Building the Kantorovich potential of five electrons on 13 sites of a honeycomb lattice

A finite lattice model has five electrons, at most one per site. Along two unit vectors at 60°, the sites are A (3,0), B (4,0), C (2,1), D (0,2), E (2,2), F (3,2), G (0,3), H (1,3), J (3,3), K (1,4), L (2,4), M (0,5), P (0,6):

      A B
     C
  D   E F
   G H   J
      K L
     M
      P

The Coulomb pair energy 120/r is rounded to w = 120, 69, 60, 45, 40, 35, 33, 30, 28, 26, 23, 23 at squared distances r² = 1, 3, 4, 7, 9, 12, 13, 16, 19, 21, 27, 28. The mean occupations are ρ = A 0.15, B 0.1, C 0.25, D 0.9, E 0.3, F 0.15, G 0.55, H 0.4, J 0.15, K 0.5, L 0.25, M 0.9, P 0.4. A plan is a mixture of configurations (lists of occupied sites) with these means, and V is the least mean repulsion of any plan. No quantum state with these occupations has less.

The pair energies are
    B   C  D   E   F   G   H   J   K   L   M   P
A 120 120 45  69  60  40  45  40  35  33  28  23
B      69 35  60  69  33  40  45  33  35  26  23
C         69 120  69  60  69  45  45  40  35  28
D             60  40 120  69  33  45  35  40  30
E                120  69 120  69  69  60  45  35
F                     45  69 120  60  69  40  33
G                        120  40  69  45  60  40
H                             60 120  69  69  45
J                                 69 120  45  40
K                                    120 120  69
L                                         69  60
M                                            120

Given any potential u on the sites, call a configuration's repulsion minus its sum of u its net energy. If c is the lowest of the 1287 net energies, averaging gives V ≥ c + Σ u_i ρ_i. Start from the Fermi–Amaldi potential, 4/5 of Σ_{j≠i} w_ij ρ_j, rounded: u = A 175, B 155, C 221, D 183, E 255, F 218, G 264, H 295, J 206, K 282, L 236, M 211, P 207. The lowest is CGJKP, with c = 505 − 221 − 264 − 206 − 282 − 207 = −675, so V ≥ −675 + 1137.7 = 462.7.

If every lowest configuration has at most k electrons in a set S, but ρ(S) > k, raising u on S by δ gains δ(ρ(S) − k), until a fuller configuration ties. Each step scans many sets for an S with a large gain. It lists the configurations that are lowest, then one that ties with them soonest and its present net energy.
1. S = DGHKM has ρ = 3.25 but gets 2 from CGJKP. AGHKP has 3 there, at 606 − 175 − 264 − 295 − 282 − 207 = −617, so δ = 58. Now u = (175, 155, 221, 241, 255, 218, 322, 353, 206, 340, 236, 269, 207), c = −791, V ≥ 535.2.
2. S = DEJKLM has ρ = 3 but gets at most 2 from AGHKP, CGJKP. ADHLM has 3 there, at 502 − 175 − 241 − 353 − 236 − 269 = −772, so δ = 19. Now u = (175, 155, 221, 260, 274, 218, 322, 353, 225, 359, 255, 288, 207), c = −829, V ≥ 554.2.
3. S = MP has ρ = 1.3 but gets 1 from ADHLM, CGJKP. DHJMP has 2 there, at 551 − 260 − 353 − 225 − 288 − 207 = −782, so δ = 47. Now u = (175, 155, 221, 260, 274, 218, 322, 353, 225, 359, 255, 335, 254), c = −876, V ≥ 568.3.
4. S = CDEFGLMP has ρ = 3.7 but gets 3 from ADHLM, CGJKP, DHJMP. DFHMP has 4 there, at 555 − 260 − 218 − 353 − 335 − 254 = −865, so δ = 11. Now u = (175, 155, 232, 271, 285, 229, 333, 353, 225, 359, 266, 346, 265), c = −909, V ≥ 576.
5. S = DGM has ρ = 2.35 but gets at most 2 from ADHLM, CGJKP, DFHMP, DHJMP. DFGKM has 3 there, at 639 − 271 − 229 − 333 − 359 − 346 = −899, so δ = 10. Now u = (175, 155, 232, 281, 285, 229, 343, 353, 225, 359, 266, 356, 265), c = −929, V ≥ 579.5.
6. S = ABCDGMP has ρ = 3.25 but gets 3 from ADHLM, DFGKM, DFHMP, DHJMP. ADHMP has 4 there, at 514 − 175 − 281 − 353 − 356 − 265 = −916, so δ = 13. Now u = (188, 168, 245, 294, 285, 229, 356, 353, 225, 359, 266, 369, 278), c = −968, V ≥ 582.75.
7. S = BCEHK has ρ = 1.55 but gets 1 from ADHLM, ADHMP, DFGKM, DFHMP, DHJMP. CGJKM has 2 there, at 588 − 245 − 356 − 225 − 359 − 369 = −966, so δ = 2. Now u = (188, 170, 247, 294, 287, 229, 356, 355, 225, 361, 266, 369, 278), c = −970, V ≥ 583.85.
8. S = ABCDEFJKLMP has ρ = 4.05 but gets 4 from ADHLM, ADHMP, CGJKM, DEGKM, DEGKP, DFGKM, DFHMP, DHJMP. DEKMP has 5 there, at 633 − 294 − 287 − 361 − 369 − 278 = −956, so δ = 14. Now u = (202, 184, 261, 308, 301, 243, 356, 355, 239, 375, 280, 383, 292), c = −1026, V ≥ 584.55.
9. S = BCDGLMP has ρ = 3.35 but gets 3 from ADHLM, ADHMP, CGJKM, DEGKM, DEGKP, DEKMP, DFGKM, DFHMP, DHJMP. BDGKM has 4 there, at 581 − 184 − 308 − 356 − 375 − 383 = −1025, so δ = 1. Now u = (202, 185, 262, 309, 301, 243, 357, 355, 239, 375, 281, 384, 293), c = −1029, V ≥ 584.9.

The lowest configurations can now be mixed into ρ, and such a plan attains the bound:
probability | configuration | repulsion | sum of u
0.15 | ADHLM | 45 + 45 + 33 + 28 + 69 + 35 + 40 + 69 + 69 + 69 = 502 | 1531
0.15 | CDHMP | 69 + 69 + 35 + 28 + 69 + 40 + 30 + 69 + 45 + 120 = 574 | 1603
0.1 | BDGKM | 35 + 33 + 33 + 26 + 120 + 45 + 40 + 69 + 60 + 120 = 581 | 1610
0.1 | CGJKM | 60 + 45 + 45 + 35 + 40 + 69 + 60 + 69 + 45 + 120 = 588 | 1617
0.1 | DEGKP | 60 + 120 + 45 + 30 + 69 + 69 + 35 + 69 + 40 + 69 = 606 | 1635
0.1 | DEGLM | 60 + 120 + 35 + 40 + 69 + 60 + 45 + 45 + 60 + 69 = 603 | 1632
0.1 | DFGKM | 40 + 120 + 45 + 40 + 45 + 60 + 40 + 69 + 60 + 120 = 639 | 1668
0.05 | DEGKM | 60 + 120 + 45 + 40 + 69 + 69 + 45 + 69 + 60 + 120 = 697 | 1726
0.05 | DEKMP | 60 + 45 + 40 + 30 + 69 + 45 + 35 + 120 + 69 + 120 = 633 | 1662
0.05 | DFHMP | 40 + 69 + 40 + 30 + 69 + 40 + 33 + 69 + 45 + 120 = 555 | 1584
0.05 | DHJMP | 69 + 33 + 40 + 30 + 60 + 69 + 45 + 45 + 40 + 120 = 551 | 1580
Hence V = 0.15·502 + 0.15·574 + 0.1·581 + 0.1·588 + 0.1·606 + 0.1·603 + 0.1·639 + 0.05·697 + 0.05·633 + 0.05·555 + 0.05·551 = 584.9, which is 125.9 below the mean field, Σ_{i<j} w_ij ρ_i ρ_j ≈ 710.8. Relative to that 125.9, the gap was 97% initially, 24% after step 2, 4.3% after step 5, 0.83% after step 7 and 0.28% after step 8.

Since c doesn't depend on ρ, the same u is a tangent bound for every other density:
charge moved | tangent bound | exact | an optimal plan
0.05 from J to D | 584.9 + 0.05·70 = 588.4 | 588.4 | 0.2 CDHMP + 0.15 ADHLM + 0.15 DFGKM + 0.1 BDGKM + 0.1 DEGKP + 0.1 DEGLM + 0.05 CGJKM + 0.05 DEGKM + 0.05 DEKMP + 0.05 DHJMP
0.1 from P to E | 584.9 + 0.1·8 = 585.7 | 586.8 | 0.15 ADHLM + 0.15 DEGKM + 0.1 CDHMP + 0.1 CGJKM + 0.1 DEGKP + 0.1 DEGLM + 0.1 DFHMP + 0.05 BDEKM + 0.05 BDGKM + 0.05 CDHJM + 0.05 DFGKM
0.2 from L to F | 584.9 − 0.2·38 = 577.3 | 581.1 | 0.15 ADHJM + 0.15 CDHMP + 0.15 DFGKM + 0.1 CFGKM + 0.1 DEGKP + 0.1 DFHMP + 0.05 BDEKM + 0.05 BDGKM + 0.05 DEGKM + 0.05 DEGLM + 0.05 DEGMP
0.25 from C to A | 584.9 − 0.25·60 = 569.9 | 571.5 | 0.15 ADHLM + 0.15 ADHMP + 0.15 DFGKM + 0.1 BDGKM + 0.1 DEGKP + 0.1 DEGLM + 0.1 DHJMP + 0.05 AEGKM + 0.05 AGJKM + 0.05 DEKMP